Bottom of the lowest band, from local energies, in a hexagonal lattice with space group P6̄m2

A particle in the infinite continuum has H = −∇² + V, where

V = −0.3 C₁ − 0.2 C₂
C₁ = [cos x + cos y + cos(x − y)] cos z
C₂ = [sin x − sin y − sin(x − y)] cos z

The coordinates are the phases bᵢ·r of the cell's reciprocal basis, so ∇² = ∂x² + ∂x∂y + ∂y² + 0.5∂z², with energies in units of ħ²b₁²/2m. Reciprocal vectors G = (h, j, l) have integer entries, and |G|² = h² + hj + j² + 0.5l². Bound the least energy E₀, which is measured from V's mean.

Bounds and percentage ranges are rounded outwards (lower limits down, upper ones up). Percentages come from the printed numbers.

Term by term V ≥ −(0.3×3 + 0.2×3) = −1.5, and subdividing the cell proves V ≥ v = −0.97. To improve on E₀ ≥ −0.97, write H = (∇ + ∇S)†·(∇ + ∇S) + ε, with S real and periodic. Here ε = V + ∇²S − |∇S|² is the local energy of exp(−S). The first term is nonnegative and annihilates exp(−S), so min ε ≤ E₀ ≤ max ε (Barta).

Build S from C₁ and C₂. Each symmetrized wave C below has −∇²C = tC, so its coefficient in ∇Cᵢ·∇Cⱼ is that in CᵢCⱼ times (tᵢ + tⱼ − t)/2.

wave | t | size at most
C₁ | 1.5 | 3
C₂ | 1.5 | 3
C₃ = cos x + cos y + cos(x − y) | 1 | 3
C₄ = sin x − sin y − sin(x − y) | 1 | 3
C₅ = cos 2z | 2 | 1
C₆ = cos(2x − y) + cos(x − 2y) + cos(x + y) | 3 | 3
C₇ = [cos x + cos y + cos(x − y)] cos 2z | 3 | 3
C₈ = [sin x − sin y − sin(x − y)] cos 2z | 3 | 3
C₉ = cos 2x + cos 2y + cos(2x − 2y) | 4 | 3
C₁₀ = sin 2x − sin 2y − sin(2x − 2y) | 4 | 3
C₁₁ = [cos(2x − y) + cos(x − 2y) + cos(x + y)] cos 2z | 5 | 3
C₁₂ = [cos 2x + cos 2y + cos(2x − 2y)] cos 2z | 6 | 3
C₁₃ = [sin 2x − sin 2y − sin(2x − 2y)] cos 2z | 6 | 3

C₁² = 3/4 + (1/2) C₃ + (3/4) C₅ + (1/2) C₆ + (1/2) C₇ + (1/4) C₉ + (1/2) C₁₁ + (1/4) C₁₂, so |∇C₁|² = 9/8 + (1/2) C₃ + (3/8) C₅ − (1/8) C₉ − (1/2) C₁₁ − (3/8) C₁₂
C₁C₂ = −(1/2) C₄ − (1/2) C₈ + (1/4) C₁₀ + (1/4) C₁₃, so ∇C₁·∇C₂ = −(1/2) C₄ − (1/8) C₁₀ − (3/8) C₁₃
C₂² = 3/4 − (1/2) C₃ + (3/4) C₅ + (1/2) C₆ − (1/2) C₇ − (1/4) C₉ + (1/2) C₁₁ − (1/4) C₁₂, so |∇C₂|² = 9/8 − (1/2) C₃ + (3/8) C₅ + (1/8) C₉ − (1/2) C₁₁ + (3/8) C₁₂

For S = s₁C₁ + s₂C₂, ε has mean −1.125 s₁² − 1.125 s₂², and its terms include C₁ times −0.3 − 1.5 s₁ and C₂ times −0.2 − 1.5 s₂.

The coefficients −0.2 and −2/15 would make ∇²S cancel V. Tuned for a term-by-term estimate, S = −0.2 C₁ − 0.13 C₂ gives
ε = −0.0640125 − 0.005 C₂ − 0.01155 C₃ + 0.026 C₄ − 0.0213375 C₅ + 0.0028875 C₉ + 0.0065 C₁₀ + 0.02845 C₁₁ + 0.0086625 C₁₂ + 0.0195 C₁₃.
The waves add up to at most 0.34699 in size, so E₀ ≥ −0.4111.

Tuned for the true minimum, S = −0.17 C₁ − 0.12 C₂ gives
ε = −0.0487125 − 0.045 C₁ − 0.02 C₂ − 0.00725 C₃ + 0.0204 C₄ − 0.0162375 C₅ + 0.0018125 C₉ + 0.0051 C₁₀ + 0.02165 C₁₁ + 0.0054375 C₁₂ + 0.0153 C₁₃.
At (π, π/2, π), ε ≈ −0.1691, and subdivision proves −0.1965 ≤ ε ≤ 0.136 everywhere.

Since min ε is concave in S, it can be maximized numerically, and then proved by subdivision. The listed waves join S in order of their terms' sizes in the last ε above. The shortfall is measured from the upper end of −0.06782 ≤ E₀ ≤ −0.06781, which Ritz's method and a Schur complement give in 804 fully symmetric functions (the ground state is positive, so it has that symmetry).

waves in S | rounded coefficients of C₁, C₂ | E₀ ≥ | relative shortfall | time
C₁ and C₂ | −0.17, −0.12 | −0.1944 | 187% | 41 ms
+ C₄, C₁₁ | −0.18, −0.13 | −0.1637 | 141% | 66 ms
+ C₃, C₁₂, C₁₃ | −0.20, −0.13 | −0.1047 | 54% | 0.1 s
+ C₅, C₆, C₇, C₈, C₉, C₁₀ | −0.20, −0.13 | −0.0845 | 25% | 1.1 s
+ 13 more from the previous row's ε | −0.20, −0.13 | −0.0729 | 7.5% | 0.7 s

The dual of the first row minimizes the energy over densities subject only to the uncertainty relation ⟨−∇²⟩ ≥ (9/16) ⟨C₁⟩²/⟨9/8 + (1/2) C₃ + (3/8) C₅ − (1/8) C₉ − (1/2) C₁₁ − (3/8) C₁₂⟩ and those for other mixtures of C₁ and C₂. These means are uncertified:

mean of | relaxed density | ground state
C₁ | 0.82 | 0.32
C₂ | 0.48 | 0.22
−∇² | 0.15 | 0.073

Second-order perturbation theory gives −0.3²×(3/4)/1.5 − 0.2²×(3/4)/1.5 ≈ −0.06500, which is provably too high, by 4.1% to 4.2% of |E₀|.